Is there a gap in a qutrit chain with the moves 01 ↔ 02, 11 ↔ 22 and 12 ↔ 21?

Each site of an infinite chain has the states |0⟩, |1⟩, |2⟩, and H = Σhᵢ, where hᵢ acts on 2 consecutive sites as P₁ + P₂ + P₃ + (1/2)P₄, with orthogonal projectors on
P₁: 2|01⟩ − |02⟩
P₂: 2|11⟩ − 3|22⟩
P₃: |12⟩ − 2|21⟩
P₄: the span of |10⟩, |20⟩
Bound Δ, the infimum of the positive spectrum over all finite defects and domain walls between zero-energy states.

All bounds are rounded outwards (lower ones down, upper ones up). The percentage width comes from the printed bounds, as does the percentage after “at least”, which is rounded down.

The moves conserve the count N(1) + N(2). Up to period 3, the repeating pattern on which no term acts is 0.

Upper bounds. H maps a finite defect in such patterns only to other shapes and positions of it, and any positive level among these is at least Δ. A search of hundreds of defects for low levels gave these examples:
- …000 101 000…, …000 201 000…, …000 102 000… and …000 202 000… form a closed class, which stays in place. On it 5H = [[13,−2,−2,0], [−2,10,0,−2], [−2,0,10,−2], [0,−2,−2,7]]. Here the lowest level is 1.
- …000 11 000…, …000 21 000…, …000 22 000… and …000 12 000… form a closed class, which stays in place. On it 130H = [[209,−52,−60,0], [−52,195,0,−52], [−60,0,181,−52], [0,−52,−52,195]]. Here the lowest level is at most 0.6627.
- …000 1 000… and …000 2 000… form a closed class, which stays in place. On it 10H = [[13,−4], [−4,7]]. Here the lowest level is 1/2.

On 3 sites, h₁+h₂ splits the strings on which it acts into connected classes:
001 002: [[4,−2], [−2,1]]/5, eigenvalues 0, 1
010 020 (and 4 more with this spectrum): [[13,−4], [−4,7]]/10, eigenvalues 1/2, 3/2
011 012 021 022: [[72,0,−26,−30], [0,65,−26,−26], [−26,−26,65,0], [−30,−26,0,58]]/65, characteristic polynomial 1625x⁴ − 6500x³ + 8605x² − 4210x + 484, eigenvalues 0.163, 0.941, 1.06, 1.84
100 (and 1 more with this spectrum): 1/2
111 122 212 221 (and 1 more with this spectrum): [[40,−30,0,−30], [−30,58,−26,0], [0,−26,65,−26], [−30,0,−26,97]]/65, characteristic polynomial 4225x⁴ − 16900x³ + 21349x² − 8898x + 324, eigenvalues 0.0402, 0.840, 1.16, 1.96

A short certificate, checked exactly, is M = 0.74{h₁,h₂} + 0.1{h₂,h₃} + 0.16{h₃,h₄} + 0.7{h₁,h₃} + 0.3{h₂,h₄} + {h₁,h₄} + ΣᵢΣ_P aᵢ(P) g(P) Pᵢ ≥ 0, where h = Σg(P) P:
projector | g | a₁, a₂, a₃, a₄ | g − Σa
P₁ | 1 | 0.65, 0.01, 0.19, 0.01 | 0.14
P₂ | 1 | 0.6, 0, −0.15, 0.41 | 0.14
P₃ | 1 | 0, 0.4, 0.4, 0.06 | 0.14
P₄ | 1/2 | 0.05, 0.1, 0.2, 0.01 | 0.14
The anticommutators have total weight 1 at each distance up to 3, as in H², and farther terms commute and have products ≥ 0. So the translates of M add up to at most H² − 0.14H, and Δ ≥ 0.14.

Lower bounds. Let εₘ be the least nonzero level of m consecutive terms with open ends. Terms more than 1 apart commute, so their products are ≥ 0, and ‖h‖ ≤ 1. Squaring the block and adding its translates, as Knabe did, then gives Δ ≥ (mεₘ − 1)/(m − 1). Gosset and Mozgunov's weights j(m + 1 − j) on the terms give (ε₇ − 1/12) at m = 7. More flexibly, a semidefinite program makes Σᵢⱼhᵢhⱼ/(m − |i − j|) − γΣhᵢ/m + Y⊗1 − 1⊗Y ≥ 0 on the block, where Y acts on the excited states of m − 1 terms, within each class of strings that they connect. Over all translates Y cancels and only distant products are missing, so H² ≥ γH and Δ ≥ γ.
m | largest matrix | εₘ ≥ | in the class of | Knabe | Gosset–Mozgunov | unknowns in Y | γ | seconds
2 | 4 | 0.0401 | 111 | none | none | 5 | fails (≈ −0.92) | 0.01
3 | 8 | 0.0848 | 1111 | none | none | 48 | 0.199 | 0.06
4 | 16 | 0.1306 | 11111 | none | none | 225 | 0.292 | 0.2
5 | 32 | 0.1626 | 000011 | none | 0.0215 | 1056 | 0.384 | 0.8
6 | 64 | 0.1626 | 0000011 | none | 0.0575 | 5049 | 0.476 | 20
7 | 128 | 0.1626 | 00000011 | 0.0230 | 0.0792 | – | not run | 0.3

What mattered at m = 5. Each version of that inequality is limited by a worst block state (uncertified), whose products at distance 0, 1, … add up to about the best γ, in units of its energy. With Y = 0 it has ≈0, ≈0, ≈0, 50, 50% of its energy on successive terms, whereas Y forces equal shares.
version | % of its energy in the leading parts of h | products by distance | γ
Y = 0 | P₁: 50, P₂: 27, P₃: 23 | 1.000, −1.047, ≈0, ≈0, ≈0 | none
no products beyond distance 1 | P₃: 96, P₂: 4 | 1.000, −0.846 | 0.153
full | P₃: 97, P₂: 3 | 1.000, −0.835, 0.060, 0.099, 0.060 | 0.384

So 0.476 ≤ Δ ≤ 1/2, a width of 4.8% of the upper bound. The level ε₇ ≤ 0.1627, with ≈0, ≈0, ≈0, ≈0, ≈0, 50, 50% of its energy on successive terms, lies at least 65% below Δ: the ends put it inside the bulk gap.